Diffusion coefficient of an exclusion process with neighbour-dependent hopping

Each site of an infinite chain is empty (0) or holds a particle (1). Strings of adjacent sites change at these rates:
0100 ⇌ 0010: 10 both ways
0101 ⇌ 0011: 1 both ways
1100 ⇌ 1010: 1 both ways
1101 ⇌ 1011: 1 both ways
In equilibrium the sites are independent, and 0, 1 have probabilities 2/3, 1/3. Particles are conserved, so there is no gap: if nothing else is conserved, hydrodynamics predicts that a wave of small wave number k relaxes at the rate Dk². Bound the Green–Kubo coefficient D.

Bounds are rounded outwards (lower ones down, upper ones up). Percentages come from the printed bounds, and the one after “at least” is rounded down.

The density is 1/3, and the particle number's variance per site is χ = 2/9. By the Varadhan–Spohn formula, Dχ is the infimum of ΣPc(d + δG)². The sum is over the forward moves, of probability P, rate c and particle displacement d, and δG is the change in any weighted count G of local patterns. G = 0 gives Dχ ≤ (8/81)(10) + (4/81) + (4/81) + (2/81) = 10/9, so D ≤ 5.

Upper bounds. Let N count a pattern, with * for any site. Scaling one count optimally removes b²/A, where b = ΣPc·d·δG and A = ΣPc·δG². For G = N(1*11) − N(11*1), the flux Pc splits by (d, δG) as (1, −1): 320/6561, (1, 0): 1822/2187, (1, 1): 464/2187, (1, 2): 112/6561. The distinct gains from a pattern of up to 4 sites that contains no 0, alone or less its mirror image:
G | b | A | D ≤
N(1*11) | 8/81 | 112/729 | 4.715
N(1*11) − N(11*1) | 16/81 | 80/243 | 4.467

Lower bounds. Take other reversible rates a, of either sign, on the same moves, such that forward minus backward rates in a window equal h(window less its last site) − h(window less its first). Then ΣPa·δG = 0 for every G, and Cauchy–Schwarz gives Dχ ≥ (ΣPad)²/Σ(Pa²/c).
With each rule padded to 4 sites, take a = 5 for 0100→0010, 2 for 0101→0011, 2 for 1100→1010, −1 for 1101→1011. Then h = 5[*1*] − 3[*11] + 3[1*1] − 3[11*], where brackets test a pattern. So Dχ ≥ (2/3)²/(2/3), and D ≥ 3.
With each rule padded to 6 sites, take a = 20 for 001000→000100, 16 for 001001→000101, 16 for 101000→100100, 12 for 101001→100101, 5 for 001010→000110, 8 for 001011→000111, 1 for 101010→100110, 4 for 101011→100111, 5 for 011000→010100, 1 for 011001→010101, 8 for 111000→110100, 4 for 111001→110101, −3 for 011010→010110, 3 for 111011→110111, and otherwise 0. Then h = 20[**1**] − 4[**1*1] − 15[**11*] + 7[**111] + 4[*1**1] + 11[*1*1*] − 7[*1*11] − 15[*11**] + 7[*111*] + 4[1**1*] − 4[1*1**] − 7[11*1*] + 7[111**]. So Dχ ≥ (58/27)²/(21362/3645), and D ≥ 3.543.

Optimizing over all patterns, or all such rates, within a window:
sites | independent choices of a | D ≥ | D ≤ | seconds
2 | – | – | 5.000 | <0.01
3 | – | – | 5.000 | <0.01
4 | 2 | 3.000 | 4.467 | <0.01
5 | – | – | 4.302 | 0.01
6 | 4 | 3.545 | 4.219 | 0.04
7 | – | – | 4.182 | 0.2
8 | 10 | 3.917 | 4.163 | 0.9
10 | 32 | 4.030 | – | 2

So 4.030 ≤ D ≤ 4.163, a width of 3.2% of the upper bound. The uncorrelated estimate G = 0 is too high by at least 20%. With the same rates at other densities (a on 8 sites, G on 7):
density | bound from G = 0 | D ≥ | D ≤
1/19 | 9.078 | 9.000 | 9.028
1/7 | 7.613 | 7.188 | 7.322
3/5 | 2.440 | 1.638 | 1.737
9/11 | 1.298 | 1.085 | 1.095